Moment bounds for a linear bridge between formally t₂g³ and t₂g⁵ ions

The cluster has eight orbitals and 12 electrons, with model parameters in eV:
- ion A: orbitals xz, yz and xy at ε = −8.8, with xz and yz raised by 1; U = 5, J = 0.8
- ligand L: orbitals x and y at ε = −6; U = 4, J = 1.2
- ion B: orbitals xz, yz and xy at ε = −14.5, with xy raised by 1; U = 5, J = 0.8
Each atom has Σ εᵢnᵢ + U Σ nᵢ↑nᵢ↓, plus Kanamori's (U − 5J/2)nᵢnⱼ − 2J Sᵢ·Sⱼ + J(c†ᵢ↑c†ᵢ↓cⱼ↓cⱼ↑ + h.c.) for each pair of its orbitals. The hopping −t Σσ (c†ᵢσ cⱼσ + h.c.) has t = 0.7 for A(xz)–L(x), A(yz)–L(y), B(xz)–L(x) and B(yz)–L(y).

E(S) is this finite model's lowest energy with total spin S, measured from −66.1 eV, the rounded minimum without hopping. Do high-degree operators on single atoms or bilinears between atoms give the better lower bound?

Bounds are rounded outwards (lower ones down, upper ones up). Gaps and percentages come from the printed numbers, and those marked ≤ are rounded up.

Writing n(s) for n electrons with spin s, the interacting atoms have these lowest energies at and near their fillings:
- A: 2(0) at −13; 2(1) at −14; 3(1/2) at −14.681; 3(3/2) at −16.6; 4(0) at −12; 4(1) at −13.6
- L: 2(0) at −9.2; 2(1) at −11.6; 3(1/2) at −12; 4(0) at −12
- B: 4(0) at −36.4; 4(1) at −37.4; 5(1/2) at −37.5; 6(0) at −34

Without hopping, a lowest state has 3(3/2) on A, 4(0) on L and 5(1/2) on B, at −16.6 − 12 − 37.5. With it, numerical eigenvectors give E(0) ≤ 1.2118, E(1) ≤ −0.24145 and E(2) ≤ −0.24264. For certified lower bounds we minimize ⟨H⟩ over symmetric moments that make ⟨X†Y⟩ positive semidefinite for X and Y in one list for the whole cluster, in a state annihilated by Σnᵢ − 12, by the total Sᶻ − S and S⁺, and by operators that lead to an impossible sector. The list always has 1, c, c† and the bilinears within each atom.

One route adds the bilinears between atoms, which gives the D, Q and G conditions. The other makes each interacting atom's density matrix positive, and adds the spin-½ parts of its cubic operators c†cc and quintic ones c†c†ccc, with adjoints, in which just one orbital, a hopping one, appears an odd number of times. For example, with A's orbitals numbered in order, the commutator of c₁↑ with that atom's energy is −7.8c₁↑ + 5n₁↓c₁↑ + 2.6n₂↑c₁↑ + 3.4n₂↓c₁↑ − 0.8S⁻₂c₁↓ + 0.8c†₁↓c₂↓c₂↑ + 2.6n₃↑c₁↑ + 3.4n₃↓c₁↑ − 0.8S⁻₃c₁↓ + 0.8c†₁↓c₃↓c₃↑. Spin dressing adds Sᶻc↑ + S⁻c↓, with an ion's spin and another atom's hopping electron.

constraints | moments for each S | seconds | E(1) ≥ | E(2) ≥ | gap/|E(1)|
atomic density matrices | 235, 235 | 0.9 | −0.391 | −0.2447 | 62%
those + cubic | 517, 517 | 3.6 | −0.2603 | −0.24266 | 7.8%
those + cubic + quintic | 2659, 2659 | 237 | −0.2589 | −0.24266 | 7.2%
DQG | 366, 366 | 1.1 | −0.24179 | −0.24265 | 0.14%
DQG + atomic density matrices | 445, 445 | 4.1 | −0.24174 | −0.24265 | 0.12%
both routes | 2797, 2797 | 258 | −0.24168 | −0.24265 | 0.095%
both + spin dressing | 3209, 3209 | 381 | −0.24152 | −0.24265 | 0.029%

For the triplet, which hopping takes down to −0.241 eV, DQG ends within 0.34 meV, while the atomic route leaves 17.45 meV. The trial states put the triplet 1.19 meV above the quintet, and the table proves at least 1.12 meV. These are some uncertified optimal moments for S = 1, each rounded on its own, where a hop is Σσ (c†c + h.c.).

mean of | first row | with cubic | DQG | last row | trial state, symmetrized
electrons in A(xz) | 1.000 | 1.026 | 1.029 | 1.029 | 1.029
electrons in A(xy) | 1.156 | 1.019 | 1.000 | 1.000 | 1.000
electrons in L(x) | 1.922 | 1.965 | 1.971 | 1.972 | 1.972
electrons in B(xz) | 1.962 | 1.999 | 1.999 | 2.000 | 2.000
electrons in B(xy) | 1.076 | 1.002 | 1.000 | 1.000 | 1.000
spin squared on A | 3.478 | 3.626 | 3.648 | 3.649 | 3.649
spin squared on B | 0.750 | 0.752 | 0.750 | 0.750 | 0.750
hop A(xz)–L(x) | 0.558 | 0.364 | 0.333 | 0.332 | 0.332
hop L(x)–B(xz) | 0.109 | 0.013 | 0.008 | 0.008 | 0.008
spin product of A and B | −1.169 | −1.203 | −1.226 | −1.226 | −1.226

Scaling every hopping changes the comparison as follows.

S | factor | E(S) ≤ | with cubic | gap | DQG | gap
1 | 0.25 | −0.015298 | −0.01607 | 5.0% | −0.015301 | ≤0.02%
1 | 0.5 | −0.061025 | −0.0645 | 5.7% | −0.061047 | ≤0.04%
1 | 2 | −0.9261 | −1.164 | 26% | −0.9307 | 0.50%
1 | 4 | −4.6777 | −5.638 | 21% | −4.7353 | 1.2%
2 | 0.25 | −0.015303 | −0.015304 | ≤0.01% | −0.015304 | ≤0.01%
2 | 0.5 | −0.061108 | −0.061109 | ≤0.01% | −0.061109 | ≤0.01%
2 | 2 | −0.93922 | −0.93980 | 0.062% | −0.93924 | ≤0.01%
2 | 4 | −3.3855 | −3.554 | 5.0% | −3.3930 | 0.22%